One proton and six neutrons in the 0f7/2 shell with pairing and a quadrupole force: bounds on the lowest I = 11/2, T = 5/2 level

One proton and six neutrons occupy one j = 7/2 orbit, a finite basis of 16 states, as in the simplest model of ⁴⁷Sc on a ⁴⁰Ca core. In MeV,
H = −3 n₀ − 0.81 n₁ − 0.47 n₂ − 0.05 n₃ + 0.33 n₄ + 0.52 n₅ + 0.33 n₆ − 0.47 n₇,
where n_J counts the pairs of angular momentum J = 0, …, 7 (isospin 1 for even J, 0 for odd). The pair energies are those of a quadrupole–quadrupole attraction, rounded, with a further 2 MeV of attraction for J = 0. Bound E, the lowest of the three levels with total spin I = 11/2 and isospin T = 5/2.

Bounds are rounded outwards (lower ones down, upper ones up), and the certificate's collected terms down. Gaps and percentages come from the printed numbers.

⟨H⟩ depends only on the mean n_J ≥ 0, so minimizing it under any conditions that every state obeys bounds E from below. There are 7·6/2 = 21 pairs, so E ≥ 21·(−3) = −63. Written as a sum over pairs, T² fixes Y = n₀ + n₂ + n₄ + n₆ at T(T + 1)/2 + 3·7·5/8 = 35/2. Likewise I² fixes X = 2 n₁ + 6 n₂ + 12 n₃ + 20 n₄ + 30 n₅ + 42 n₆ + 56 n₇ at I(I + 1) + 7·5·j(j + 1) = 143/4 + 2205/4 = 587. These sum rules give −23.15, at n₀ = 172/21, n₆ = 391/42 and n₇ = 7/2.

The square of the rank-k multipole operator (k = 2, …, 7) can't be negative. Recoupled into pairs, it is G_k = 7 + 2 Σ R_k(J) n_J ≥ 0, with R_k(J) = −8(−1)^J{7/2 7/2 J; 7/2 7/2 k} (a 6j symbol). The isovector one (k ≥ 1) is G′_k = 21 + 2 (Σ_(J even) − 3 Σ_(J odd)) R_k(J) n_J ≥ 0. The SO(5) quasi-spin Casimir gives n₀ = [(7 − v)(15 − v)/4 + t(t + 1) − 35/4]/8 at seniority v and reduced isospin t. State counting allows (v, t) = (3, 3/2) and (3, 1/2), with n₀ = 7/8 and 1/2, so 1/2 ≤ n₀ ≤ 7/8.

Of these 15 inequalities the minimum violates six. Each step imposes the violated one that raises the bound most. Only the closest runners-up are named, and bounds come from the unrounded minima.
1. Imposing n₀ ≤ 7/8 gives E ≥ −5.62, at n₀ = 7/8, n₂ ≈ 8.535, n₆ ≈ 8.090 and n₇ = 7/2. In its place, G₃ (which was −17) would give −10.51, G₇ (which was −9.4) would give −14.14 and G₅ (which was −12) would give −14.65.
2. G₄ = 7 + (1386 n₀ + 506 n₁ − 462 n₂ − 606 n₃ + 154 n₄ + 618 n₅ − 462 n₆ + 98 n₇)/693 is −1.84 there. Imposing G₄ ≥ 0 gives E ≥ −4.61, at n₀ = 7/8, n₂ = 349/48, n₄ = 91/44, n₆ ≈ 7.29 and n₇ = 7/2. In its place, G₃ (which was −2.4) would give −4.73, G₇ (which was −2.8) would give −4.81 and G′₁ (which was −5.5) would give −5.27.
3. G₇ = 7 − (12870 n₀ − 10010 n₁ + 6006 n₂ − 2730 n₃ + 910 n₄ − 210 n₅ + 30 n₆ − 2 n₇)/6435 is −1.86 there. Imposing G₇ ≥ 0 gives E ≥ −4.23, at n₀ = 7/8, n₁ ≈ 0.699, n₂ ≈ 6.51, n₄ ≈ 1.61, n₆ ≈ 8.51 and n₇ ≈ 2.80. In its place, G′₁ (which was −5.5) would give −4.39.
4. G₃ = 7 − (462 n₀ + 286 n₁ + 22 n₂ − 186 n₃ − 202 n₄ + 6 n₅ + 238 n₆ − 98 n₇)/231 is −2.4 there. Imposing G₃ ≥ 0 gives E ≥ −3.74, at n₀ = 7/8, n₁ ≈ 0.501, n₂ ≈ 5.97, n₄ ≈ 2.96, n₆ ≈ 7.69 and n₇ ≈ 3.00.
Now all 15 hold, and G₄ is no longer tight. For a certificate, subtract the conditions with rounded multipliers, collect terms, and give all 21 pairs the lowest coefficient:
H ≥ H − 1.517 (7/8 − n₀) − 0.5037 G₇ − 0.2039 G₃ − 1.302 (Y − 35/2) − 0.01453 (X − 587)
≥ 25.0335 − 1.3698 n₀ − 1.3702 n₁ − 1.3697 n₂ − 0.6023 n₃ − 1.3697 n₄ + 0.0729 n₅ − 1.3699 n₆ − 1.3704 n₇
≥ 25.0335 − 21·1.3704 ≥ −3.75. The unrounded certificate, which isn't printed, proves the stronger −3.74.
Leaving out one group at a time, the linear program falls to −5.57 without seniority and to −4.39 without the odd-rank G_k, and can spare the G′_k or the even-rank G_k.

Trial states in this sector bound E from above. One of greatest G₂, with n_J ≈ 0.61, 0.46, 3.99, 0.47, 5.00, 0.74, 7.90, 1.83, gives E ≤ −0.33. The best I = 11/2, T = 5/2 vector in 9 determinants (6 ms), with n_J ≈ 0.73, 0.45, 3.78, 0.41, 5.12, 0.86, 7.87, 1.78, gives E ≤ −0.44. The best vector's excess of 3.31 MeV over −3.75 comes from the certificate's terms (multiplier times value in the unrounded state), led by 1.4433·0.862 for n₅ (37.6%), 0.5037·2.15 for G₇ (32.7%), 0.2039·2.05 for G₃ (12.6%), 0.7681·0.412 for n₃ (9.6%) and 1.517·0.145 for (7/8 − n₀) (6.6%).

For O of the form a†a†a† (T1) or a†a†a (T2), the three-body terms of O†O + OO† ≥ 0 cancel, which leaves 37 matrix conditions on the n_J, of size ≤ 8. Step 4 violates 14, above all T2 at rank 9/2 and isospin 1/2. That one implies −33 n₀ + 119 n₁ − 37 n₂ + 166 n₃ − 2 n₄ + 57 n₅ + 25 n₆ − 59 n₇ ≥ 0, where step 4 has −181, and this cut alone gives −2.84. With all 37, a minimum (uncertified) has n_J ≈ 0.88, 0.56, 4.32, 0.40, 4.45, 0.24, 7.86, 2.30.
conditions | E ≥ | gap | time
sum rules | −23.15 | 645% | <1 ms
linear program | −3.74 | 94% | 1 ms
+ T1 | −2.63 | 62% | 20 ms
+ T2 | −2.03 | 45% | 40 ms
Gaps to the upper bound are shares of the 3.52 MeV spread of the pair energies. So −2.03 ≤ E ≤ −0.44 MeV, with the lower bound from the T2 row, whose own certificate isn't printed.

For 7 nucleons and I = 11/2, each isospin has its own value of Y, and so its own two lower bounds and upper bound:
T | levels | linear program | + T1, T2 | E ≤
1/2 | 21 | −9.06 | −7.19 | −5.56
3/2 | 14 | −7.15 | −5.41 | −3.89
5/2 | 3 | −3.74 | −2.03 | −0.44
This proves that T = 1/2 lies lowest, by at least 0.15 MeV.